A wire network of eight cells at flux 3/10 per square

· 1 · · ·
· 1 2 · ·
· 3 3 3 ·
4 4 5 6 7
8 · · · ·

Equal digits mark the unit squares of one cell, and thin wires follow the cells' outlines. With f = 3/10 flux quanta per square, bound the lowest eigenvalue λ of (−i d/ds − a)², where a is the vector potential along a wire and junctions are Kirchhoff. In a superconductor, λ sets the Little–Parks shift of Tc.

Bounds are rounded outwards (lower ones down, upper ones up). Percentages come from the printed bounds.

From the picture's lower left corner, the junctions are at A(2, 4), B(1, 3), C(2, 3), D(3, 3), E(1, 2), F(2, 2), G(3, 2), H(4, 2), I(0, 1), J(1, 1), K(2, 1), L(3, 1), M(4, 1). A ring of length P whose flux is δ from an integer costs at least (2πδ/P)². Share out each wire's kinetic energy among rings:

cells enclosed | wires | P | flux | level | share | share×level ≥
1 | AB AC BC | 6 | 3/5 | 4π²/225 | 1/3 | 0.0584
2 | AC AD CD | 4 | 3/10 | 9π²/400 | 1/3 | 0.0740
4 | EF EI FK IJ JK | 6 | 3/5 | 4π²/225 | 1/3 | 0.0584
5 | FG FK GL KL | 4 | 3/10 | 9π²/400 | 1/6 | 0.0370
7 | HM HM′ | 4 | 3/10 | 9π²/400 | 1/6 | 0.0370
8 | IJ IJ′ | 4 | 3/10 | 9π²/400 | 1/3 | 0.0740
1, 3 | AB AC BE CD DH EF FG GH | 12 | 3/2 | π²/144 | 1/6 | 0.0114
3, 4 | BC BE CD DH EI FG FK GH IJ JK | 12 | 3/2 | π²/144 | 1/6 | 0.0114
6, 7 | GH GL HM′ LM | 6 | 3/5 | 4π²/225 | 1/3 | 0.0584
2, 3, 6 | AC AD BC BE DH EF FG GL HM LM | 12 | 3/2 | π²/144 | 1/6 | 0.0114
3, 5, 6 | BC BE CD DH EF FK HM KL LM | 10 | 3/2 | π²/100 | 1/3 | 0.0328
1, 2, 3, 4, 5, 6, 7, 8 | AB AD BE DH EI HM′ IJ′ JK KL LM | 20 | 18/5 | π²/625 | 1/6 | 0.0026

No wire's shares may exceed 1 in all, and each wire collects share×level from every ring through it. The phase θ is for later.

wire | cells beside it | ℓ | θ = 2πf∫x dy | share used | cost per probability
AB | 1 | 4 | 0 | 2/3 | 0.0584 + 0.0114 + 0.0026 = 0.0724
AC | 1, 2 | 1 | −6π/5 | 1 | 0.0584 + 0.0740 + 0.0114 + 0.0114 = 0.1552
AD | 2 | 2 | −9π/5 | 2/3 | 0.0740 + 0.0114 + 0.0026 = 0.0880
BC | 1, 3 | 1 | 0 | 1 | 0.0584 + 0.0114 + 0.0114 + 0.0328 = 0.1140
BE | 3 | 1 | −3π/5 | 1 | 0.0114 + 0.0114 + 0.0114 + 0.0328 + 0.0026 = 0.0696
CD | 2, 3 | 1 | 0 | 1 | 0.0740 + 0.0114 + 0.0114 + 0.0328 = 0.1296
DH | 3 | 2 | −12π/5 | 1 | 0.0114 + 0.0114 + 0.0114 + 0.0328 + 0.0026 = 0.0696
EF | 3, 4 | 1 | 0 | 1 | 0.0584 + 0.0114 + 0.0114 + 0.0328 = 0.1140
EI | 4 | 2 | 0 | 2/3 | 0.0584 + 0.0114 + 0.0026 = 0.0724
FG | 3, 5 | 1 | 0 | 2/3 | 0.0370 + 0.0114 + 0.0114 + 0.0114 = 0.0712
FK | 4, 5 | 1 | −6π/5 | 1 | 0.0584 + 0.0370 + 0.0114 + 0.0328 = 0.1396
GH | 3, 6 | 1 | 0 | 2/3 | 0.0114 + 0.0114 + 0.0584 = 0.0812
GL | 5, 6 | 1 | −9π/5 | 2/3 | 0.0370 + 0.0584 + 0.0114 = 0.1068
HM | 6, 7 | 1 | −12π/5 | 2/3 | 0.0370 + 0.0114 + 0.0328 = 0.0812
HM′ | 7 | 3 | −3π | 2/3 | 0.0370 + 0.0584 + 0.0026 = 0.0980
IJ | 4, 8 | 1 | 0 | 5/6 | 0.0584 + 0.0740 + 0.0114 = 0.1438
IJ′ | 8 | 3 | 3π/5 | 1/2 | 0.0740 + 0.0026 = 0.0766
JK | 4 | 1 | 0 | 2/3 | 0.0584 + 0.0114 + 0.0026 = 0.0724
KL | 5 | 1 | 0 | 2/3 | 0.0370 + 0.0328 + 0.0026 = 0.0724
LM | 6 | 1 | 0 | 1 | 0.0584 + 0.0114 + 0.0328 + 0.0026 = 0.1052

The cheapest wire bounds the whole, so λ ≥ 0.0696, set by BE and DH. From above, London's trial state has constant modulus. If its phase winds (1, 0, 1, 1, 0, 0, 0, 0) times around the cells, its loop currents 2πj obey Kirchhoff's equations, with lengths as resistances and winding − flux as the source:

6j₁ − j₂ − j₃ = 1 − 3/5
−j₁ + 4j₂ − j₃ = −3/10
−j₁ − j₂ + 8j₃ − j₄ − j₅ − j₆ = 1 − 9/10
−j₃ + 6j₄ − j₅ − j₈ = 1 − 3/5
−j₃ − j₄ + 4j₅ − j₆ = −3/10
−j₃ − j₅ + 4j₆ − j₇ = −3/10
−j₆ + 4j₇ = −3/10
−j₄ + 4j₈ = −3/10

Thus j ≈ (0.05360, −0.06496, −0.01345, 0.03645, −0.10194, −0.13077, −0.10769, −0.06589), and Σj×(right side) ≈ 0.17605. Times 4π², over the total length 30, this gives λ ≤ 0.2317. The windings (1, 0, 1, 1, 0, 1, 0, 0) give the next-lowest value, 0.2934.

Solving on each wire gives an exact count. The levels below k² number Σ⌊kℓ/π⌋ plus the negative pivots of the Hermitian matrix with diagonal Σ cot kℓ and off-diagonals −Σexp(iθ)/sin kℓ.

Here every kℓ is below π, so only the pivots count.

k | pivots, A to M | count
0.427 | 2.93, 3.91, 3.77, 1.67, 2.89, 4.58, 5.32, 2.87, 2.23, 2.28, 2.40, 1.02, 0.038 | 0
0.4271 | 2.93, 3.91, 3.77, 1.66, 2.89, 4.58, 5.32, 2.87, 2.22, 2.28, 2.39, 0.999, −0.030 | 1

The count gives 0.182329 ≤ λ ≤ 0.182415. The rings reach 38% of that upper bound, and London's exceeds it by 27%.

The three methods at this and other fields:

flux f | rings' bound, best shares | λ | London's bound | windings
1/12 | 0.0339 | 0.0695 to 0.0696 | 0.0722 | (0, 0, 0, 0, 0, 0, 0, 0)
1/6 | 0.0743 | 0.135 to 0.136 | 0.142 | (0, 0, 1, 0, 0, 0, 0, 0)
1/4 | 0.0685 | 0.197 to 0.198 | 0.215 | (1, 0, 1, 1, 0, 0, 0, 0)
3/10 | 0.0722 | 0.182329 to 0.182415 | 0.232 | (1, 0, 1, 1, 0, 0, 0, 0)
1/3 | 0.0373 | 0.172 to 0.173 | 0.268 | (1, 0, 1, 1, 0, 1, 0, 0)
5/12 | 0.0518 | 0.169 to 0.170 | 0.303 | (1, 0, 1, 1, 0, 1, 0, 0)
1/2 | 0.0856 | 0.171 to 0.172 | 0.377 | (1, 0, 2, 1, 0, 1, 0, 1)